¹⁴¹Pr in the g7/2–d5/2–d3/2–h11/2–s1/2 shell model with a contact force

¹⁴¹Pr is modelled as nine protons outside an inert ¹³²Sn core, in the finite basis of the orbits 0g7/2, 1d5/2, 1d3/2, 0h11/2 and 2s1/2 at ε = 0, 1, 2.4, 2.8 and 3 MeV. They interact only through the contact force −C b³ δ(r₁ − r₂), for oscillator orbitals of length b, with C = 60 MeV. Bound the ground-state energy E, the lowest of 1,656,029 levels.

Bounds are rounded outwards (lower ones down, upper ones up). Gaps come from the printed numbers, and each set of other percentages is rounded to sum to 100%, counting any unlisted rest.

Some diagonal elements of the interaction V, in MeV:
g7/2–g7/2, J = 0, 2, 4, 6: −2.30, −0.55, −0.27, −0.13
g7/2–d5/2, J = 1…6: 0, −0.07, 0, −0.16, 0, −0.44
g7/2–d3/2, J = 2…5: −0.65, 0, −0.20, 0
d5/2–d5/2, J = 0, 2, 4: −2.10, −0.48, −0.20
d5/2–d3/2, J = 1…4: 0, −0.24, 0, −0.80
d3/2–d3/2, J = 0, 2: −1.40, −0.28
Between J = 0 pairs in g7/2, d5/2, d3/2, h11/2, s1/2, V ≈ [−2.30, −1.09, −0.89, −2.43, −0.55; −1.09, −2.10, −1.71, −1.26, −0.78; −0.89, −1.71, −1.40, −1.03, −0.64; −2.43, −1.26, −1.03, −2.84, −0.64; −0.55, −0.78, −0.64, −0.64, −1.92].

Average over all determinants of (g7/2)⁸ (d5/2)¹. Pair counts times means of the unrounded V are 28·(−0.328) for g7/2–g7/2 and 8·(−0.157) for g7/2–d5/2. With Σε = 1, this centroid gives E ≤ −9.44.

H is the sum over 36 pairs of V + (ε₁ + ε₂)/8, whose lowest eigenvalues are at least −6.462 (J = 0⁺), −1.974 (J = 2⁺), −1.749 (J = 0⁺) and −0.997 (J = 4⁺). So E ≥ 36·(−6.462) ≥ −232.64. By Sasaki's bound one pair state holds at most (9 − 1)/2 = 4 pairs, so filling the multiplets gives E ≥ 4·(−6.462) + 20·(−1.974) + 4·(−1.749) + 8·(−0.997) ≥ −80.30.

Minimizing ⟨H⟩ over two-body density matrices that obey necessary conditions gives a lower bound. Coupled to good angular momentum, the matrix has 160 entries. D, Q and G require ⟨O†O⟩ ≥ 0 for O = aa, a†a† and a†a, and T1 and T2 require ⟨O†O + OO†⟩ ≥ 0 for a†a†a† and a†a†a, in blocks labelled by the rank and parity of O. Where a row's optimum clearly violates a block not yet imposed, one is named.
conditions | blocks, largest size | E ≥ | gap | violated eigenvalue | time
D | 17, 9 | −232.62 | 3287% | G(1⁺): −2.4 | 50 ms
DQ | 34, 9 | −232.62 | 3287% | G(1⁺): −2.4 | 0.1 s
DG | 37, 14 | −19.29 | 49% | T2(7/2⁺): −0.064 | 0.2 s
DQG | 54, 14 | −19.29 | 49% | T2(7/2⁺): −0.064 | 0.2 s
+T1 | 81, 37 | −19.29 | 49% | T2(7/2⁺): −0.064 | 1 s
+T2 | 112, 118 | −18.99 | 45% | – | 18 s
From above, Hartree–Fock (0.4 s) gives −9.44 and diagonalization in the better parity sector (828,422 states, 110 s) gives −16.03. So −18.99 ≤ E ≤ −16.03 MeV, with the lower bound from the +T2 row, whose own certificate isn't printed. Gaps to that upper bound are shares of 6.59 MeV, the trial state's gain below the centroid.

In the trial state, the DQG certificate's squares make up its gap of 3.26 MeV (G 93%, D 7%). Of its 20 G blocks, these matter most. Listed, from unrounded values, are the lowest eigenvalue at the DQ optimum, the MeV lost if the block is dropped, its squares' value in the trial state, and the main transitions in its leading square.
block | eigenvalue | loss | value | transitions
(1⁺) | −2.39 | 13 | 0.74 | 39% h11/2→h11/2, 30% d5/2→d5/2, 10% d3/2→d5/2
(3⁺) | −2.39 | 3.0 | 0.68 | 47% h11/2→h11/2, 19% d5/2→d5/2, 14% g7/2→g7/2
(5⁺) | −2.39 | 1.1 | 0.45 | 61% h11/2→h11/2, 17% d5/2→g7/2, 13% g7/2→g7/2
(2⁻) | −1.98 | 0.17 | 0.30 | 83% h11/2→g7/2, 17% g7/2→h11/2
(2⁺) | −2.27 | 0.047 | 0.20 | 27% d3/2→g7/2, 21% d3/2→d5/2, 13% s1/2→d5/2
(4⁻) | −1.98 | 0.033 | 0.11 | 29% h11/2→d3/2, 25% h11/2→g7/2, 23% d3/2→h11/2
(6⁻) | −1.98 | 0.027 | 0.09 | 37% h11/2→d5/2, 22% h11/2→g7/2, 17% s1/2→h11/2
(3⁻) | −1.98 | 0.021 | 0.11 | 43% h11/2→d5/2, 33% h11/2→g7/2, 19% d5/2→h11/2

The orbits' occupations (uncertified), and the number of pairs in the fullest J = 0 state, with I the total spin:
optimum | g7/2 | d5/2 | d3/2 | h11/2 | s1/2 | pairs | ⟨I²⟩
DQ | 2.73 | 1.85 | 1.11 | 2.82 | 0.49 | 36.00 | −1151.8
DQG | 4.71 | 1.95 | 0.65 | 1.49 | 0.20 | 3.02 | 0.0
+T1 | 4.71 | 1.95 | 0.65 | 1.49 | 0.20 | 3.02 | 0.0
+T2 | 4.52 | 2.02 | 0.68 | 1.57 | 0.21 | 3.09 | 0.1
Hartree–Fock | 8.00 | 1.00 | <0.001 | 0 | <0.001 | 1.00 | 8.8
diagonalization | 4.58 | 2.11 | 0.69 | 1.42 | 0.20 | 2.54 | 15.8
The +T2 optimum is still no state, as an odd number of nucleons has ⟨I²⟩ ≥ 3/4.

With ⟨H⟩ ≤ −16.03 added, the last rung proves that the lowest state has, on average, 1.94 to 7.17 nucleons in g7/2, 0.18 to 4.45 in d5/2, 0.00 to 2.42 in d3/2, 0.10 to 3.83 in h11/2 and 0.00 to 1.49 in s1/2. So g7/2 holds at least 0.83 fewer than the 8 of simple filling.